Density-matrix bounds for H₃NOH⁺ as N–O–H4 bends, (6e, 6o)

The model geometry is Cs, with these bond lengths in Å: N–O 1.38; N–H1, N–H2 1.03; N–H3 1.03; O–H4 0.97. Angles: H3–N–O 105°, H1–N–O 113°, H4–O–N 109°. Dihedrals: H1–N–O–H4 63°, H3–N–O–H4 180°. From there the angle N–O–H4 is set to θ = 90°, 105°, 120°, 135°, 150°, 165° and 180°, the two arms turning rigidly. At each point H is the Coulomb Hamiltonian of 6 electrons in the 6 natural orbitals of a ¹A′ CASSCF/cc-pVDZ solution, with 6 inner orbitals (4 a′, 2 a″) kept full. This finite model is defined by its integrals in double precision, and its lower bounds say nothing about the continuum.

Orbitals at 105° (Cs labels; main atomic weights):
1 (a′): σ(N–H3); N 2p 45%, H3 1s 24%
2 (a′): σ(O–H4); O 2p 54%, H4 1s 22%
3 (a′): σ(N–O); O 2p 50%, N 2p 42%
4 (a′): σ*(N–O); O 2p 42%, N 2p 37%
5 (a′): σ*(O–H4); H4 1s 51%, O 2p 20%, non-valence 11%
6 (a′): σ*(N–H3); H3 1s 55%, N 2p 20%

E(θ) is H's lowest singlet eigenvalue, in millihartree (mEh) from −131.328 hartree. The correlation energy will mean its depth below the restricted Hartree–Fock solution of H that is reached from Φ, the closed-shell determinant of these orbitals with most weight in that state. How do the lower bounds hold up along this path, and do MP2 or coupled cluster fall below them?

Energy bounds are rounded outwards (lower ones down, upper ones up), and MP2, CCSD and CCSD(T) energies towards E. The bounds' gaps, and the percentages that follow, come from the printed numbers.

⟨H⟩ is linear in the one- and two-electron density matrices (the moments), so its minimum under conditions that every state obeys is a lower bound, here certified in interval arithmetic. The minimizing moments are called the optimum. With annihilators a, occupations n = a†a and their total N, ⟨B†B⟩ ≥ 0 for any linear combination B of monomials aa (D), a†a† (Q) or a†a (G). For aaa (T1) or a†aa (T2), the three-electron terms cancel in ⟨B†B + BB†⟩ ≥ 0. The moments are spin-invariant, and obey the sum rules ⟨X(N − 6)⟩ = ⟨XS_z⟩ = 0 for X = 1 or a†a.

Full CI gives the trial state Ψ (¹A′), which is numerically exact, so the gaps below are the lower bounds' own slack.
θ | natural occupations | weight of Φ | correlation energy | E ≤
90° | 1.98 1.98 1.96 0.04 0.02 0.02 | 0.96 | 83.9 | −69.600
105° | 1.98 1.98 1.96 0.04 0.02 0.02 | 0.96 | 81.5 | −81.833
120° | 1.98 1.98 1.97 0.04 0.02 0.02 | 0.96 | 80.2 | −75.666
135° | 1.98 1.98 1.97 0.04 0.02 0.02 | 0.96 | 79.4 | −56.336
150° | 1.98 1.98 1.97 0.04 0.02 0.02 | 0.96 | 78.0 | −29.593
165° | 1.98 1.98 1.97 0.03 0.02 0.01 | 0.97 | 74.9 | −3.165
180° | 1.99 1.98 1.97 0.03 0.02 0.01 | 0.97 | 71.3 | 10.990

Lower bounds, with each gap as a share of the correlation energy:
θ | DQ | DQG | DQG+T1 | DQG+T1+T2
90° | −239.8 (203%) | −73.66 (4.8%) | −70.534 (1.1%) | −69.759 (0.19%)
105° | −245.1 (200%) | −85.80 (4.9%) | −82.660 (1.0%) | −81.967 (0.16%)
120° | −234.8 (198%) | −79.58 (4.9%) | −76.450 (0.98%) | −75.783 (0.15%)
135° | −213.2 (198%) | −60.16 (4.8%) | −57.112 (0.98%) | −56.442 (0.13%)
150° | −184.7 (199%) | −33.26 (4.7%) | −30.359 (0.98%) | −29.695 (0.13%)
165° | −155.8 (204%) | −6.72 (4.7%) | −3.929 (1.0%) | −3.270 (0.14%)
180° | −140.9 (213%) | 7.35 (5.1%) | 10.121 (1.2%) | 10.881 (0.15%)
mean seconds | 0.1 | 0.3 | 0.5 | 2.5

Next is the DQG optimum, uncertified. An eigenvalue is the least value of a condition's mean square over B with coefficients of norm 1 (– if above −10⁻⁵).
θ | DQG gap | largest difference from Ψ's occupations | T1 eigenvalue | T2 eigenvalue | gap closed by T1
90° | 4.06 | 0.0024 | −0.0034 | −0.0050 | 77%
105° | 3.967 | 0.0019 | −0.0032 | −0.0049 | 79%
120° | 3.914 | 0.0020 | −0.0031 | −0.0048 | 80%
135° | 3.824 | 0.0024 | −0.0032 | −0.0049 | 80%
150° | 3.667 | 0.0023 | −0.0031 | −0.0047 | 79%
165° | 3.555 | 0.0020 | −0.0030 | −0.0044 | 79%
180° | 3.64 | 0.0018 | −0.0030 | −0.0045 | 76%

At 90°, where the DQG gap is largest in mEh, Ψ has the leading weights |222000⟩ 0.961, |220200⟩ 0.014, |202020⟩ 0.0057 (digits are occupations of that point's natural orbitals, in order). The DQG optimum violates T1, for example on orbitals 2 [σ(O–H4)], 3 [σ(N–O)], 4 [σ*(N–O)] and 5 [σ*(O–H4)]. Take B₁ = a₅↓a₃↑a₂↑ and B₂ = a₄↑a₃↓a₃↑ (braces are anticommutators).
rounded mean of | Ψ | DQG
{B₁†, B₁} = n₂↑n₃↑n₅↓ + (1−n₂↑)(1−n₃↑)(1−n₅↓) = 1 − n₂↑ − n₃↑ − n₅↓ + n₂↑n₃↑ + n₂↑n₅↓ + n₃↑n₅↓ | 0.0028 | 0.0027
{B₂†, B₂} = n₃↑n₃↓n₄↑ + (1−n₃↑)(1−n₃↓)(1−n₄↑) | 0.0004 | −0.0001
{B₁†, B₂} = −[n₃↑ + (1−n₃↑)]a†₂↑a†₅↓a₄↑a₃↓ = −a†₂↑a†₅↓a₄↑a₃↓ | −0.0004 | −0.0021
The last column's −0.0001 for B₂ is already impossible, and the cross term makes it worse. For B = B₁ + B₂, ⟨B†B + BB†⟩ = 0.0027 − 0.0001 − 2×0.0021 = −0.0016, against 0.0024 in Ψ. Alone, this 2×2 block gives E ≥ −73.60, closing 1.5% of the gap.

That optimum also violates T2, for example on orbitals 2 [σ(O–H4)], 3 [σ(N–O)], 4 [σ*(N–O)] and 5 [σ*(O–H4)]. Take B₁ = a†₄↓a₅↑a₄↑ and B₂ = a†₂↓a₄↑a₃↑.
rounded mean of | Ψ | DQG
{B₁†, B₁} = n₄↑(1−n₄↓)n₅↑ + (1−n₄↑)n₄↓(1−n₅↑) = n₄↓ − n₄↑n₄↓ + n₄↑n₅↑ − n₄↓n₅↑ | 0.0024 | 0.0022
{B₂†, B₂} = (1−n₂↓)n₃↑n₄↑ + n₂↓(1−n₃↑)(1−n₄↑) | 0.0007 | 0.0004
{B₁†, B₂} = −[n₄↑ + (1−n₄↑)]a†₂↓a†₅↑a₄↓a₃↑ = −a†₂↓a†₅↑a₄↓a₃↑ | −0.0004 | −0.0021
In the last column the cross term's size exceeds the Cauchy–Schwarz limit √(0.0022×0.0004) = 0.0009. For B = B₁ + B₂, ⟨B†B + BB†⟩ = 0.0022 + 0.0004 − 2×0.0021 = −0.0016, against 0.0023 in Ψ. Alone, this 2×2 block gives E ≥ −73.62, closing 1.0% of the gap.

At 105°, Ψ has the leading weights |222000⟩ 0.963, |220200⟩ 0.014, |202020⟩ 0.0048. The DQG optimum violates T2, for example on orbitals 3 [σ(N–O)], 4 [σ*(N–O)] and 6 [σ*(N–H3)]. Take B₁ = a†₆↓a₄↑a₃↑ and B₂ = a†₄↓a₄↑a₃↑.
rounded mean of | Ψ | DQG
{B₁†, B₁} = n₃↑n₄↑(1−n₆↓) + (1−n₃↑)(1−n₄↑)n₆↓ = n₆↓ + n₃↑n₄↑ − n₃↑n₆↓ − n₄↑n₆↓ | 0.0010 | 0.0006
{B₂†, B₂} = n₃↑n₄↑(1−n₄↓) + (1−n₃↑)(1−n₄↑)n₄↓ | 0.0007 | −0.0002
{B₁†, B₂} = −[n₃↑n₄↑ − (1−n₃↑)(1−n₄↑)]a†₄↓a₆↓ = (1 − n₃↑ − n₄↑)a†₄↓a₆↓ | −0.0005 | −0.0009
The last column's −0.0002 for B₂ is already impossible, and the cross term makes it worse. For B = B₁ + B₂, ⟨B†B + BB†⟩ = 0.0006 − 0.0002 − 2×0.0009 = −0.0014, against 0.0007 in Ψ. Alone, this 2×2 block gives E ≥ −85.69, closing 2.8% of the gap.

That optimum also violates T1, for example on orbitals 2 [σ(O–H4)], 3 [σ(N–O)], 4 [σ*(N–O)] and 5 [σ*(O–H4)]. Take B₁ = a₅↓a₃↑a₂↑ and B₂ = a₄↑a₃↓a₃↑.
rounded mean of | Ψ | DQG
{B₁†, B₁} = n₂↑n₃↑n₅↓ + (1−n₂↑)(1−n₃↑)(1−n₅↓) = 1 − n₂↑ − n₃↑ − n₅↓ + n₂↑n₃↑ + n₂↑n₅↓ + n₃↑n₅↓ | 0.0030 | 0.0025
{B₂†, B₂} = n₃↑n₃↓n₄↑ + (1−n₃↑)(1−n₃↓)(1−n₄↑) | 0.0006 | 0.0002
{B₁†, B₂} = −[n₃↑ + (1−n₃↑)]a†₂↑a†₅↓a₄↑a₃↓ = −a†₂↑a†₅↓a₄↑a₃↓ | 0.0003 | 0.0016
In the last column the cross term's size exceeds the Cauchy–Schwarz limit √(0.0025×0.0002) = 0.0007. For B = B₁ − 2B₂, ⟨B†B + BB†⟩ = 0.0025 + 4×0.0002 − 4×0.0016 = −0.0031, against 0.0042 in Ψ. Alone, this 2×2 block gives E ≥ −85.77, closing 0.8% of the gap.

At 180°, Ψ has the leading weights |222000⟩ 0.969, |220200⟩ 0.010, |202020⟩ 0.0066. The DQG optimum violates T2, for example on orbitals 2 [σ(N–H3)], 3 [σ(N–O)], 4 [σ*(N–O)] and 5 [σ*(N–H3)]. Take B₁ = a†₅↓a₄↑a₂↑ and B₂ = a†₄↓a₄↑a₃↑.
rounded mean of | Ψ | DQG
{B₁†, B₁} = n₂↑n₄↑(1−n₅↓) + (1−n₂↑)(1−n₄↑)n₅↓ = n₅↓ + n₂↑n₄↑ − n₂↑n₅↓ − n₄↑n₅↓ | 0.0208 | 0.0189
{B₂†, B₂} = n₃↑n₄↑(1−n₄↓) + (1−n₃↑)(1−n₄↑)n₄↓ | 0.0007 | 0.0002
{B₁†, B₂} = −[n₄↑ + (1−n₄↑)]a†₂↑a†₄↓a₅↓a₃↑ = −a†₂↑a†₄↓a₅↓a₃↑ | −0.0016 | −0.0036
In the last column the cross term's size exceeds the Cauchy–Schwarz limit √(0.0189×0.0002) = 0.0019. For B = B₁ + 4B₂, ⟨B†B + BB†⟩ = 0.0189 + 16×0.0002 − 8×0.0036 = −0.0067, against 0.0192 in Ψ. Alone, this 2×2 block, the better of two tried, gives E ≥ 7.39, closing 1.1% of the gap.

MP2, CCSD (iterated from the CISD amplitudes) and CCSD(T) are floating-point values for the same H, on the restricted Hartree–Fock solution that Φ relaxes to.
θ | HOMO–LUMO gap (hartree) | MP2 | CCSD | CCSD(T)
90° | 1.19 | −48.9 | −69.36 | −69.452
105° | 1.23 | −61.1 | −81.62 | −81.711
120° | 1.24 | −54.9 | −75.46 | −75.553
135° | 1.23 | −35.7 | −56.12 | −56.223
150° | 1.21 | −9.4 | −29.36 | −29.476
165° | 1.17 | 15.6 | −2.94 | −3.051
180° | 1.04 | 27.6 | 11.19 | 11.093
All the values shown lie above the upper bounds, and so above E.

One point's lower bound and another's upper bound enclose E(180°) − E(105°), which the trial energies put at 92.823.
conditions | at least | at most | width over that
DQG | 7.35 − (−81.833) = 89.183 | 10.990 − (−85.80) = 96.79 | 8.2%
DQG+T1 | 10.121 − (−81.833) = 91.954 | 10.990 − (−82.660) = 93.65 | 1.8%
DQG+T1+T2 | 10.881 − (−81.833) = 92.714 | 10.990 − (−81.967) = 92.957 | 0.26%
DQG proves that 105° is the lowest of these points in this orbital space, whereas DQ cannot rule out 90°, 120°, 135°, 150°, 165° or 180°.